A sum of squares for a compass model on an open ladder of four rungs

Each site has a spin ½ with Pauli matrices X, Y, Z, and a string is a product of these. Enclose the lowest eigenvalue E₀ of
  (a) H = −X₁X₂ − 4Z₁Z₃ − 4Z₂Z₄ − 2Y₃Y₄ − 4X₃X₅ − 4X₄X₆ − 2Y₅Y₆ − 4Z₅Z₇ − 4Z₆Z₈ − X₇X₈
  (b) H = −X₁X₂ − 4Z₁Z₃ − 4Z₂Z₄ − 3X₃X₄ − 3Y₃Y₅ − 3Y₄Y₆ − 3Z₅Z₆ − 4X₅X₇ − 4X₆X₈ − Z₇Z₈

Bounds are rounded outwards (lower ones down, upper ones up). Unless stated otherwise, percentages come from the rounded numbers as printed.

(a) Giving each term its own lowest eigenvalue, E₀ ≥ −30. The aim is to write the energy as a constant plus squares A†A, whose means cannot be negative. H is unchanged by the site permutations (1 2)(3 4)(5 6)(7 8) and (1 7)(2 8)(3 5)(4 6). Average the ground state over the group that these generate, and write ≃ between operators that then have equal means. Then H ≃ −2X₁X₂ − 16Z₁Z₃ − 4Y₃Y₄ − 8X₃X₅. In A†A, two strings with real coefficients leave a cross term only if they commute, and a relative factor i reverses that. Take
  A₁ = 8 − 10Z₅Z₇ + 4iZ₁Y₃X₅ − 2iZ₃Y₄X₅ + 3iZ₅Y₇X₈
    A₁†A₁ = 193 − 160Z₅Z₇ + 80Z₁Y₃Y₅Z₇ − 40Z₃Y₄Y₅Z₇ − 60X₇X₈ ≃ 193 − 160Z₁Z₃ + 80Z₁Y₃Y₅Z₇ − 40Z₁Y₃Z₅Y₆ − 60X₁X₂
  A₂ = 2X₄ − 3X₆ + iZ₂Y₄ + iY₅Z₆ − 2iY₆Z₈
    A₂†A₂ = 19 − 12X₄X₆ − 4Z₂Z₄ − 6Y₅Y₆ − 12Z₆Z₈ + 2Z₂Y₄Y₅Z₆ − 4Z₂Y₄Y₆Z₈ ≃ 19 − 12X₃X₅ − 16Z₁Z₃ − 6Y₃Y₄ + 2Z₁Y₃Z₅Y₆ − 4Z₁Y₃Y₅Z₇
Let W = A₁†A₁ + 20A₂†A₂, and compare it with the energy term by term:
operator | coefficient in W | in 30H
X₁X₂ | −60 | −60
Z₁Z₃ | −160 + 20·(−16) = −480 | −480
Y₃Y₄ | 20·(−6) = −120 | −120
X₃X₅ | 20·(−12) = −240 | −240
Z₁Y₃Y₅Z₇ | 80 + 20·(−4) = 0 | 0
Z₁Y₃Z₅Y₆ | −40 + 20·2 = 0 | 0
1 | 193 + 20·19 = 573 | 0
So 30H ≃ W − 573. As ⟨W⟩ ≥ 0, E₀ ≥ −191/10 = −19.1.

For an upper bound, take these blocks side by side (unnormalized, with Z = 1 on ↑):
  |↑↑⟩ on sites 1 and 2, with ⟨Z₁⟩ = ⟨Z₂⟩ = 1, ⟨X₁X₂⟩ = 0
  4|↑↑↑⟩ + |↓↓↑⟩ on sites 3, 5 and 7, with ⟨Y₃⟩ = ⟨Y₅⟩ = ⟨X₇⟩ = 0, ⟨Z₃⟩ = ⟨Z₅Z₇⟩ = 15/17, ⟨X₃X₅⟩ = 8/17
  4|↑↑↑⟩ + |↓↓↑⟩ on sites 4, 6 and 8, with ⟨Y₄⟩ = ⟨Y₆⟩ = ⟨X₈⟩ = 0, ⟨Z₄⟩ = ⟨Z₆Z₈⟩ = 15/17, ⟨X₄X₆⟩ = 8/17
A term's mean is the product of its parts' means in the blocks. This gives ⟨H⟩ = −4·(15/17) − 4·(15/17) − 4·(8/17) − 4·(8/17) − 4·(15/17) − 4·(15/17) = −304/17 ≤ −17.8823.

Hence −19.1 ≤ E₀ ≤ −17.8823, a gap of 6.8% of the trial energy's depth below the spectrum's mean (at 0). Numerically (uncertified) E₀ ≈ −18.9608, so the upper bound has 89% of the slack. Of the unrounded lower bound's slack in the ground state, in shares rounded to add up, the squares in turn hold 59%, 41%.

(b) Term by term, E₀ ≥ −30. H is unchanged by the site permutation (1 2)(3 4)(5 6)(7 8). Average the ground state over the group that this generates, and write ≃ between operators that then have equal means. Then H ≃ −X₁X₂ − 8Z₁Z₃ − 3X₃X₄ − 6Y₃Y₅ − 3Z₅Z₆ − 8X₅X₇ − Z₇Z₈. Take
  A₁ = 9 − X₁X₂ − 7Z₂Z₄ − 3X₃X₄ − 3Y₄Y₆
    A₁² = 149 − 18X₁X₂ − 126Z₂Z₄ − 54X₃X₄ − 54Y₄Y₆ + 6X₁X₂X₃X₄ + 6X₁X₂Y₄Y₆ ≃ 149 − 18X₁X₂ − 126Z₁Z₃ − 54X₃X₄ − 54Y₃Y₅ + 6X₁X₂X₃X₄ + 6X₁X₂Y₃Y₅
  A₂ = 6 − 2Z₅Z₆ − 5X₆X₈ − 2Z₇Z₈ − 2iX₁Y₂Z₄ + 2iZ₂X₃Y₄ − 2iZ₂X₄Y₆
    A₂†A₂ = 81 − 24Z₅Z₆ − 60X₆X₈ − 24Z₇Z₈ + 8Z₅Z₆Z₇Z₈ + 8Z₂X₄Z₅X₆ − 20Z₂X₄Z₆X₈ − 8X₁X₂X₃X₄ − 8X₁X₂Y₄Y₆ ≃ 81 − 24Z₅Z₆ − 60X₅X₇ − 24Z₇Z₈ + 8Z₅Z₆Z₇Z₈ + 8Z₁X₃X₅Z₆ − 20Z₁X₃Z₅X₇ − 8X₁X₂X₃X₄ − 8X₁X₂Y₃Y₅
  A₃ = 3Y₄ − 6Y₆ − iZ₂X₄ + 2iZ₅X₆ − 5iZ₆X₈
    A₃†A₃ = 75 − 36Y₄Y₆ − 6Z₂Z₄ − 24Z₅Z₆ − 60X₆X₈ − 4Z₂X₄Z₅X₆ + 10Z₂X₄Z₆X₈ ≃ 75 − 36Y₃Y₅ − 6Z₁Z₃ − 24Z₅Z₆ − 60X₅X₇ − 4Z₁X₃X₅Z₆ + 10Z₁X₃Z₅X₇
Let W = 4A₁² + 3A₂†A₂ + 6A₃†A₃:
operator | in W | in 72H
X₁X₂ | 4·(−18) = −72 | −72
Z₁Z₃ | 4·(−126) + 6·(−6) = −540 | −576
X₃X₄ | 4·(−54) = −216 | −216
Y₃Y₅ | 4·(−54) + 6·(−36) = −432 | −432
Z₅Z₆ | 3·(−24) + 6·(−24) = −216 | −216
X₅X₇ | 3·(−60) + 6·(−60) = −540 | −576
Z₇Z₈ | 3·(−24) = −72 | −72
X₁X₂X₃X₄ | 4·6 + 3·(−8) = 0 | 0
X₁X₂Y₃Y₅ | 4·6 + 3·(−8) = 0 | 0
Z₅Z₆Z₇Z₈ | 3·8 = 24 | 0
Z₁X₃X₅Z₆ | 3·8 + 6·(−4) = 0 | 0
Z₁X₃Z₅X₇ | 3·(−20) + 6·10 = 0 | 0
1 | 4·149 + 3·81 + 6·75 = 1289 | 0
So 72H ≃ W − 1289 − 36Z₁Z₃ − 36X₅X₇ − 24Z₅Z₆Z₇Z₈. As ⟨W⟩ ≥ 0 and no string's mean exceeds 1 in size, E₀ ≥ (−1289 − 36 − 36 − 24)/72 = −1385/72 ≥ −19.2362.

For an upper bound, start from the uniform mixture with Z₁Z₃ = Z₂Z₄ = X₅X₇ = X₆X₈ = 1. With c = cos θ and s = sin θ, U = exp(iθG/2) has U†PU = cP + i·sPG if P anticommutes with G. Apply U in turn for
  G = Z₅Y₆X₈, c₁ = 12/13, s₁ = 5/13
  G = Z₂X₃Y₄, c₂ = 12/13, s₂ = −5/13
  G = Z₂X₄Y₆, c₃ = 24/25, s₃ = 7/25
  G = Z₁X₃Y₅, c₄ = 24/25, s₄ = 7/25
Only products of the fixed strings have nonzero means in the starting state, so ⟨X₁X₂⟩ = ⟨Z₇Z₈⟩ = 0, ⟨Z₁Z₃⟩ = c₂c₄ = 288/325, ⟨Z₂Z₄⟩ = c₂c₃ = 288/325, ⟨X₃X₄⟩ = −s₂ = 5/13, ⟨Y₃Y₅⟩ = c₂s₄ = 84/325, ⟨Y₄Y₆⟩ = c₂s₃ = 84/325, ⟨Z₅Z₆⟩ = s₁c₃c₄ = 576/1625, ⟨X₅X₇⟩ = c₁c₄ = 288/325, ⟨X₆X₈⟩ = c₁c₃ = 288/325. This gives ⟨H⟩ = −4·(288/325) − 4·(288/325) − 3·(5/13) − 3·(84/325) − 3·(84/325) − 3·(576/1625) − 4·(288/325) − 4·(288/325) ≤ −17.9464.

Hence −19.2362 ≤ E₀ ≤ −17.9464, a gap of 7.2% of the trial energy's depth below the spectrum's mean (at 0). Numerically E₀ ≈ −18.9178, so the upper bound has 75% of the slack. The squares hold 10%, 22%, 8%, and the leftover terms 60%.